Six spin-polarized electrons on Haldane's sphere at 2l = 13 with V₁ and V₃ repulsion

N = 6 spin-polarized electrons share the 14 orbitals of one Landau level on a sphere, a finite shell with l = 13/2. That is the value 2l = 2 N + 1 of the anti-Pfaffian ν = 1/2 state. With n_m the number of pairs of angular momentum 2l − m (m odd), and Haldane's pseudopotentials V_m as coefficients,
H = n₁ + 0.75 n₃.
Bound the ground-state energy E.

Bounds are rounded outwards (lower ones down, upper ones up), and the certificate's constant down. Gaps come from the printed numbers.

The 7 numbers n_m ≥ 0 sum to 15. Spread evenly over the pair states they give 6.717, the mean energy of all 3,003 states. The occupations 11000000111100 of the L_z orbitals give E ≤ 5.001. An unrestricted determinant (60 ms) gives E ≤ 4.904. The best vector in 151 occupation states (20 ms) gives E ≤ 4.222. Gaps to the best upper bound are given as shares of the 2.495 gained below that mean.

Minimizing ⟨H⟩ over mean n_m, under conditions that every state obeys, bounds E from below. The rank-k density multipole has the square G_k = 6 + 2 Σ R_k(m) n_m ≥ 0, where the 6j symbol in R_k(m) = 14(−1)^m{13/2 13/2 13−m; 13/2 13/2 k} makes it a polynomial in x = (13 − m)(14 − m)/97.5 − 1: R₁ = x, R₂ = (195 x² + 2 x − 65)/128.
With G₁ alone, the minimum 1.071 has n₁ = 15/14 and n₅ = 195/14, where R₁ ≈ 0.600, −0.262 and G₁ = 0. Dually, with rounded multipliers, every V_m ≥ 0.3035 + 1.1607 R₁, and Σ R_k n_m ≥ −3, so E ≥ 15·0.3035 − 3·1.1607 ≥ 1.070.
With G₁ and G₂ alone, the minimum 2.321 has n₁ = 65/28, n₅ ≈ 11.22 and n₁₃ = 35/24, where R₂ ≈ 0.050, −0.408, 1.000 and G₁ = G₂ = 0. Dually, again with rounded multipliers, every V_m ≥ 0.4315 + 0.9077 R₁ + 0.4762 R₂, so E ≥ 15·0.4315 − 3·1.3839 ≥ 2.320.
With G₁, …, G₅ alone, the minimum 2.780 has n₁ ≈ 2.32, n₃ ≈ 0.611, n₅ ≈ 9.60 and n₉ ≈ 2.47, where R₅ ≈ −0.400, 0.326, −0.350, 0.441 and G₁ = G₂ = G₅ = 0.
With G₁, …, G₁₀ alone, the minimum 2.879 has n₁ ≈ 2.40, n₃ ≈ 0.644, n₅ ≈ 8.73, n₇ ≈ 1.45 and n₉ ≈ 1.77, where R₉ ≈ −0.011, −0.197, −0.306, 0.354, −0.387 and G₁ = G₂ = G₅ = G₉ = 0.
Each row gives the bound, and the multipole that its minimum violates most, both from unrounded n_m.
conditions | E ≥ | gap | worst multipole | time
G_k, k ≤ 1 | 1.071 | 126% | G₂ = −5.3 | <1 ms
G_k, k ≤ 2 | 2.321 | 76% | G₅ = −6.6 | <1 ms
G_k, k ≤ 3 | 2.321 | 76% | G₅ = −6.6 | <1 ms
G_k, k ≤ 4 | 2.321 | 76% | G₅ = −6.6 | <1 ms
G_k, k ≤ 5 | 2.780 | 58% | G₉ = −2.1 | <1 ms
G_k, k ≤ 6 | 2.780 | 58% | G₉ = −2.1 | <1 ms
G_k, k ≤ 8 | 2.780 | 58% | G₉ = −2.1 | 1 ms
G_k, k ≤ 10 | 2.879 | 54% | all ≥ 0 | 1 ms

A rounded certificate for the full linear program subtracts
0.527 G₁ + 0.098 G₂ + 0.254 G₅ + 0.047 G₉
from H, leaving the constant −5.55600 and pair energies ≥ 0.56203. So E ≥ 15·0.56203 − 5.55600 ≥ 2.874. The best trial state's excess of 1.348 over that sits, by unrounded values, in G₅ (66%), G₂ (14%), G₉ (10%) and n₁₁ (9%), with the other 1% in smaller terms. The unrounded certificate, which isn't printed, proves the stronger 2.879.

For cubic O, O†O + OO† has no three-body part, so it constrains the n_m too. Its positivity for O = a†a†a† (T1: 15 blocks up to 2×2, 20 ms) gives 3.413 (gap 32%). Adding O = a†a†a (T2: 19 blocks up to 7×7, 60 ms) gives 3.782 (gap 18%). In all, 3.782 ≤ E ≤ 4.222, with the lower bound from the run with T2, whose own certificate isn't printed.

The mean n_m at each optimum, and the structure factor from all the unrounded n_m (uncertified):
m | x | spread evenly | linear program | + T1, T2 | best trial
1 | 0.60 | 4.12 | 2.40 | 2.49 | 2.47
3 | 0.13 | 3.46 | 0.64 | 1.73 | 2.34
5 | −0.26 | 2.80 | 8.73 | 6.16 | 5.12
7 | −0.57 | 2.14 | 1.45 | 2.77 | 2.87
9 | −0.79 | 1.48 | 1.77 | 1.49 | 1.81
11 | −0.94 | 0.82 | 0 | 0.36 | 0.39
13 | −1.00 | 0.16 | 0 | 0.00 | 0.0006
G_k/6 for k = 1, …, 12, linear program: 0, 0, 1.84, 0.87, 0, 0.49, 1.74, 1.27, 0, 0.11, 0.37, 0.48.
+ T1, T2: 0.00, 0.22, 1.56, 0.72, 0.35, 0.70, 1.21, 0.95, 0.44, 0.27, 0.36, 0.46.
Best trial: 0.00, 0.32, 1.40, 0.67, 0.58, 0.69, 1.03, 0.85, 0.48, 0.41, 0.41, 0.41.

With the same H and other fluxes:
2l | E ≥ | E ≤
11 | 5.306 | 5.448
12 | 4.547 | 4.959
13 | 3.782 | 4.222
14 | 3.103 | 3.723
The cusp E(12) + E(14) − 2E(13) lies between −0.794 and 1.118, which leaves its sign open.